Bounds on the lowest ²Σ⁺ and ⁴Σ⁺ levels of BeHeH⁴⁺ (line with spacings R and 2R, R = 1 bohr)

Three electrons move in the continuum around fixed nuclei: Be, H and He lie on a line in that order, with spacings R and 2R, where R = 1. In atomic units Ĥ = h₁ + h₂ + h₃ + 1/r₁₂ + 1/r₁₃ + 1/r₂₃, with h = −∇²/2 − 4/r_Be − 1/r_H − 2/r_He. Energies omit the nuclear repulsion, 4/1 + 2/2 + 8/3 ≈ 7.667. The point group is C∞v, of whose rotations about the z axis only multiples of 45° are used to sort the states. In each of the sectors ²Σ⁺ (totally symmetric) and ⁴Σ⁺, the levels are E₀ ≤ E₁ ≤ …, with each multiplet counted once. Enclose E₀.

Bounds are rounded outwards (lower ones and ρ down, upper ones up). Percentage gaps come from the printed numbers.

The simplest bound unites the centres. With the hydrogen-like g_A = −∇²/2 − 7/r_A, h = (4/7)g_Be + (1/7)g_H + (2/7)g_He, so dropping the repulsion and filling each g's shells gives at least −55.125 for doublets (1s² 2s) and −36.75 for quartets (1s 2s 2p). The states of h below −1.55 are counted by the eigenvalues above 1 of its Birman–Schwinger kernel. Expanding that in 1518 Sturmians, with a bound on the rest, shows that eigenvalue number 19 is at most 0.955, so there are only 18: 8×σ + 4×π + δ. Gaussian orbitals |i⟩ approximate those, and 7×σ + 3×π + δ more allow for correlation. Bounds on their residuals prove h ≥ Σ eᵢ|i⟩⟨i| − 1.55(1 − P), where P projects on all 33. These are the main ones used below, with their radius about the centre of charge, their mean inverse distance from each kind of centre (which shows where they sit) and their e:

orbital | √⟨r²⟩ | ⟨1/r_Be⟩ | ⟨1/r_H⟩ | ⟨1/r_He⟩ | e
1σ | 1.07 | 3.99 | 1.03 | 0.34 | −9.682
2σ | 1.07 | 1.02 | 1.58 | 0.61 | −4.368
3σ | 1.98 | 0.48 | 0.68 | 1.85 | −3.792
1π | 1.46 | 1.06 | 0.83 | 0.35 | −3.441
4σ | 2.0 | 1.06 | 0.60 | 0.29 | −3.111
5σ | 1.8 | 0.69 | 0.75 | 0.76 | −2.222
1δ | 2.3 | 0.54 | 0.53 | 0.33 | −1.962

Without repulsion a configuration has its bare energy, the sum of its e. Bazley's projection restores part of the repulsion: by Cauchy–Schwarz, 1/r₁₂ is at least the operator that is (Q r₁₂ Q)⁻¹ on a set Q of orbital pairs and 0 elsewhere. One use of it is to split Ĥ into pairs, as half the sum of hᵢ + hⱼ + 2/rᵢⱼ. Each term is then above −12.907 (³Σ⁺) as a triplet and −15.212 (¹Σ⁺) as a singlet. That gives (3/4)(−12.907 − 15.212) ≥ −21.090 for doublets, which have on average 3/2 pairs of each kind, and (3/2)(−12.907) ≥ −19.361 for quartets, whose three pairs are all triplets. With the three projected repulsions kept together, a state with an electron outside P is only known to lie above the other two electrons' bound plus that electron's −1.55. That is a ceiling on the bounds, at −17.189 − 1.55 = −18.739 for doublets and −13.348 − 1.55 = −14.898 for quartets. With all pairs in Q, the sectors with the lowest bounds are:

sector | lowest configuration | bare | configurations | E₀ ≥
²Σ⁺ | (1σ)² 2σ | −9.682 − 9.682 − 4.368 = −23.732 | 2013 | −20.409
²Π | (1σ)² 1π | −9.682 − 9.682 − 3.441 = −22.805 | 2394 | −19.008
²Δ | (1σ)² 1δ | −9.682 − 9.682 − 1.962 = −21.326 | 1391 | ceiling
⁴Σ⁺ | 1σ 2σ 3σ | −9.682 − 4.368 − 3.792 = −17.842 | 827 | −16.122
⁴Π | 1σ 2σ 1π | −9.682 − 4.368 − 3.441 = −17.491 | 1120 | −15.481
⁴Σ⁻ | 1σ (1π)² | −9.682 − 3.441 − 3.441 = −16.564 | 507 | ceiling
⁴Δ | 1σ 2σ 1δ | −9.682 − 4.368 − 1.962 = −16.012 | 625 | ceiling
⁴Φ | 1σ 1π 1δ | −9.682 − 3.441 − 1.962 = −15.085 | 259 | ceiling

The next bare energies in ²Σ⁺ are (1σ)² 3σ at −23.156, (1σ)² 4σ at −22.475 and (1σ)² 5σ at −21.586. The next bare energies in ⁴Σ⁺ are 1σ 2σ 4σ at −17.161, 1σ 3σ 4σ at −16.585 and 1σ 2σ 5σ at −16.272. With Q limited to pairs of the lowest orbitals (33 s in all), the ceiling and the first two levels' bounds are:

orbitals | ²Σ⁺ ceiling | E₀ ≥ | E₁ ≥ | ⁴Σ⁺ ceiling | E₀ ≥ | E₁ ≥
2 | −19.070 | −21.313 | −20.632 | −15.025 | −17.150 | −16.587
3 | −19.062 | −20.745 | −20.624 | −14.925 | −16.487 | −16.259
5 | −19.057 | −20.740 | −20.619 | −14.925 | −16.487 | −16.259
8 | −19.022 | −20.705 | −20.069 | −14.921 | −16.249 | −15.594
12 | −19.009 | −20.687 | −20.025 | −14.916 | −16.196 | −15.399
18 | −18.998 | −20.676 | −20.009 | −14.915 | −16.188 | −15.381
26 | −18.953 | −20.628 | −19.939 | −14.910 | −16.165 | −15.362
33 | −18.739 | −20.409 | −19.680 | −14.898 | −16.122 | −15.323

For a normalized ψ of K symmetrized correlated Gaussians, λ = ⟨Ĥ⟩ is an upper bound and r = (Ĥ − λ)ψ is the residual. If λ < ρ ≤ E₁, then (Ĥ − E₀)(Ĥ − ρ) ≥ 0, which gives Temple's E₀ ≥ λ − ‖r‖²/(ρ − λ). Even with half its kinetic energy, h is certified to stay above −19.9. So with T the electrons' kinetic energy and any s > 0, Ĥ + c ≥ (T + s)/2 for c = 59.7 + s/2. Dividing the product by Ĥ + c discounts the residual's short wavelengths, and gives the weighted bound E₀ ≥ λ − μ(ρ + c)/(ρ − λ) for a certified μ ≥ 2⟨r|(T + s)⁻¹|r⟩. Both norms are rounded up far enough to cover the rounding of λ.

²Σ⁺ has ρ = −19.68, s = 20 and c = 69.7:

K | λ | ‖r‖² | μ | Temple's bound | weighted bound | seconds
4 | −19.976 | 87.5 | 0.354 | −315.6 | −79.798 | 0.3
8 | −20.142 | 65.9 | 0.134 | −162.8 | −34.650 | 0.7
16 | −20.208 | 44.6 | 0.0592 | −104.7 | −25.817 | 1.4
32 | −20.233 | 27.1 | 0.0189 | −69.3 | −21.943 | 3.4
64 | −20.240 | 14.4 | 0.00432 | −46.0 | −20.626 | 13
128 | −20.2425 | 6.38 | 0.000856 | −31.6 | −20.3187 | 44
256 | −20.2428 | 3.05 | 0.000145 | −25.67 | −20.2557 | 170

In the last row ρ − λ = 0.5628, so the weighted bound subtracts 0.000145·50.02/0.5628 ≤ 0.0129.

⁴Σ⁺ has ρ = −15.323, s = 20 and c = 69.7:

K | λ | ‖r‖² | μ | Temple's bound | weighted bound | seconds
4 | −15.762 | 61.1 | 0.292 | −155.0 | −51.931 | 0.3
8 | −15.943 | 48.8 | 0.198 | −94.7 | −33.309 | 0.7
16 | −16.051 | 33.0 | 0.0684 | −61.4 | −21.161 | 1.5
32 | −16.088 | 21.6 | 0.0245 | −44.4 | −17.830 | 3.9
64 | −16.100 | 11.5 | 0.00609 | −31.0 | −16.527 | 13
128 | −16.103 | 7.39 | 0.00167 | −25.58 | −16.220 | 45
256 | −16.1040 | 2.72 | 0.000299 | −19.59 | −16.1249 | 170

In the last row ρ − λ = 0.7810, so the weighted bound subtracts 0.000299·54.377/0.7810 ≤ 0.0209.

Here are the lower bounds together. In brackets is each one's gap to the best upper bound, relative to the ionization energy (the ion's ground energy, from a separate trial function, less this level's upper bound: −17.028 + 20.242 = 3.214 for ²Σ⁺) and the mean electron repulsion (1.686 for ⁴Σ⁺).

method | ²Σ⁺ | ⁴Σ⁺
united centres | −55.125 (1085%) | −36.75 (1225%)
bare | −23.732 (109%) | −17.842 (103%)
pairs | −21.090 (26%) | −19.361 (193%)
Bazley, 33 orbitals | −20.409 (5.2%) | −16.122 (1.1%)
Temple | −25.67 (169%) | −19.59 (207%)
weighted | −20.2557 (0.40%) | −16.1249 (1.2%)
E₀ ∈ | [−20.2557, −20.2428] | [−16.122, −16.1040]

⁴Σ⁺ − ²Σ⁺ is in [4.1208, 4.1517], and the first row whose bound on ⁴Σ⁺ proves that order is "bare". Adding at least 7.666 for the centres puts ²Σ⁺ above −12.590, at least 3.007 above separated ground-state Be²⁺ + He⁺ + H⁺ (at most −(4 − 5/16)² − 2 ≤ −15.597, by a screened 1s² trial function). Adding at least 7.666 for the centres puts ⁴Σ⁺ above −8.456, at least 2.044 above separated ground-state Be³⁺ + He⁺ + H (−8 − 2 − 1/2 = −10.5). The lowest doublet is ²Σ⁺, as the same methods give ²Π ≥ −19.008 and at least −18.739 in every other sector. The lowest quartet is ⁴Σ⁺, as the same methods give ⁴Π ≥ −15.481 and at least −14.898 in every other sector. The last trial functions have these means, which are not bounds (Σ runs over the electrons or their pairs, and equivalent centres are averaged):

state | kinetic energy | r₁₂ | Σ1/rᵢⱼ | Σ1/r_Be | Σ1/r_H | Σ1/r_He
²Σ⁺ | 15.470 | 2.10 | 2.951 | 7.738 | 2.679 | 2.517
⁴Σ⁺ | 12.475 | 2.24 | 1.686 | 5.355 | 3.143 | 2.852